Extended Bose–Hubbard model on the kagome lattice at fixed chemical potential: moment bootstrap

Each site of the infinite kagome lattice (corner-sharing triangles) holds any number of bosons, n = b†b. A site has 4 neighbours.
H = −Σ_⟨ij⟩ (b_i†b_j + h.c.) + Σ_⟨ij⟩ n_i n_j + 3 Σ n_i(n_i − 1) − (7/2) Σ n_i.
Bound e, the lowest energy per site over all particle numbers.

Bounds and proved ranges are rounded outwards (lower ends down, upper ends up). Gaps come from the rounded bounds.

For a first lower bound, dropping (b_i − b_j)†(b_i − b_j) ≥ 0 and n_i n_j ≥ 0 from every bond leaves 3n(n − 1) − (15/2)n on each site. For n = 0, 1, 2, … this convex function starts 0, −15/2, −9, −9/2, 6, so e ≥ −9.

Trial states give the upper bounds −3.512 from a mean-field product with ⟨n⟩ = 0.90 and |⟨b⟩| = 0.88; −3.623 from a product of clusters of 3 sites.

The bootstrap works with the moments of a large periodic lattice's ground state, which stays a ground state when averaged over the space group, complex conjugation and the global phase. Let 1 be a neighbour of site 0, and average over the choices. Then
e = −(7/2)⟨n⟩ + 3⟨b†²b²⟩ − 4⟨b₀†b₁⟩ + 2⟨n₀n₁⟩.
Minimizing this under constraints that the ground state obeys gives a lower bound. For any operators O, the matrix ⟨O†O′⟩ is positive (positivity), and ⟨[H, O]⟩ = 0 (stationarity). As no O can lower the energy, the matrix G(O, O′) = ½⟨O†[H, O′] + O′†[H, O]⟩ is positive too (stability). For example,
G(b, b) = (7/2)⟨n⟩ − 6⟨b†²b²⟩ + 4⟨b₀†b₁⟩ − 4⟨n₀n₁⟩
G(b†, b†) = −7/2 + (25/2)⟨n⟩ + 6⟨b†²b²⟩ − 4⟨b₀†b₁⟩ + 4⟨n₀n₁⟩
G(n, n) = 4⟨b₀†b₁⟩
G(b², b²) = ⟨b†²b²⟩ − 12⟨b†³b³⟩ + 8⟨b₀†²b₀b₁⟩ − 8⟨b₀†²b₁†b₀²b₁⟩
G(b†b², b†b²) = −(5/2)⟨b†²b²⟩ − (29/2)⟨b†³b³⟩ − 6⟨b†⁴b⁴⟩ + 8⟨b₀†²b₀b₁⟩ − 4⟨b₀†²b₁†b₀²b₁⟩ + 4⟨b₀†³b₀²b₁⟩ − 4⟨b₀†³b₁†b₀³b₁⟩
G(b†², b†²) = −2 + 84⟨n⟩ + 71⟨b†²b²⟩ + 12⟨b†³b³⟩ − 16⟨b₀†b₁⟩ + 32⟨n₀n₁⟩ − 8⟨b₀†²b₀b₁⟩ + 8⟨b₀†²b₁†b₀²b₁⟩
G(b, b†b²) = −(5/2)⟨b†²b²⟩ − 6⟨b†³b³⟩ + 4⟨b₀†²b₀b₁⟩ − 4⟨b₀†²b₁†b₀²b₁⟩

The first rung is positivity for the operators 1, b₀², b₀³, and b, b† and n on site 0 and its 4 neighbours. Later rungs add stationarity and stability, which grow with the moments in use, and these groups of operators with their adjoints (not counting any that the first rung has):
hops (8 operators): b_i†b_j, n_j on bonds at site 0
far (44 operators): b within three steps
two-step (28 operators): b_i†b_k for two-step paths that contain site 0, other than the hops
cubics (42 operators): b_i, n_i b_i, n_i b_j, b_i†b_j² on the hops' bonds
pairs (17 operators): b_i², b_i b_j there
quartics (25 operators): b_i†²b_i², b_i†²b_i b_j, n_i n_j there
integers: ⟨O†(n₀ − m)(n₀ − m − 1)O′⟩ is positive, for m = 0…3 and O of degree 2 or less
Each dual certificate is checked in interval arithmetic. Its residual is controlled by a priori bounds ⟨b†ᵏbᵏ⟩ ≤ 2.3, 2.9, 2.8, 3.2, … for k = 1, 2, …, which follow from G(bᵏ, bᵏ) ≥ 0.

Each row keeps the earlier constraints. Where there was a choice, the first column shows the gap that each candidate would leave, and the best was taken. Gaps to −3.623 are relative to the size of the best trial state's hopping energy, which is 3.18.
gap if added | added | moments | largest matrix | e ≥ | gap | seconds (other candidates excluded)
– | first rung | 9 | 6 | −5.513 | 59% | 0.03
– | stationarity and stability | 26 | 6 | −5.513 | 59% | 0.03
hops 18%, far 59%, two-step 26%, cubics 22%, pairs 59%, quartics 59%, integers 59% | hops | 73 | 14 | −4.184 | 18% | 0.06
far 18%, two-step 14%, cubics 14%, pairs 15%, quartics 13%, integers 17% | quartics | 183 | 39 | −4.038 | 13% | 0.2
far 13%, two-step 10%, cubics 12%, pairs 13%, integers 13% | two-step | 331 | 67 | −3.941 | 10% | 0.4
far 9.9%, cubics 8.6%, pairs 9.2%, integers 9.5% | cubics | 608 | 67 | −3.896 | 8.6% | 1
far 7.5%, pairs 8.5%, integers 8.5% | far | 1353 | 67 | −3.863 | 7.5% | 7
pairs 7.5%, integers 7.5% | integers | 1363 | 67 | −3.860 | 7.5% | 9
– | pairs | 1365 | 67 | −3.859 | 7.4% | 9
The last rung has 91 stationarity equations. Its gap is 10% without stability, 9.1% without hops, 9.1% without cubics, 9.0% without two-step, 8.8% without quartics, 8.5% without far, 7.5% without stationarity, 7.5% without integers and 7.5% without pairs.

Some optimal moments of the first and last rungs follow. They are uncertified, and quantities at an optimum use their unrounded values. Extremizing a moment on the last rung, with the energy held below the best trial state's, proves a range for it. A dash marks a first-rung moment that isn't in e, or a range that wasn't calculated.
moment | first rung | last rung | proved range
⟨n⟩ | 1.05 | 0.93 | 0.80 to 1.02
⟨b†²b²⟩ | 0.05 | 0.39 | 0.23 to 0.52
⟨b₀†b₁⟩ | 1.05 | 0.83 | 0.64 to 0.89
⟨n₀n₁⟩ | 1.102 | 0.762 | –
⟨b†³b³⟩ | – | 0.079 | –
At the last optimum, G(b, b†b²)² ≤ G(b, b) G(b†b², b†b²) reads 0.464² ≤ 1.17 × 1.22. The bounds leave open whether the density is exactly 1. In all, −3.859 ≤ e ≤ −3.623. Fitted to the last rung's moments, the operator A ≈ b₀ + 0.75n₀b₀ − 0.4 Σ_j b_j + 0.013n₀ Σ_j b_j + 0.041 Σ_j n_j b_j has ⟨A†A⟩ = 0.0033 before rounding, against 0.93 for its first term alone, so its square is a nearly tight constraint.

With stationarity, stability, hops, quartics and two-step added, at other chemical potentials:
coefficient of Σ n | e ≥ | trial state's e | ⟨n⟩
−1/2 | −1.63 | −1.37 | 0.39 to 0.74
−2 | −2.67 | −2.37 | 0.55 to 0.90
−5 | −5.45 | −5.10 | 0.87 to 1.21
−13/2 | −7.20 | −6.82 | 1.03 to 1.37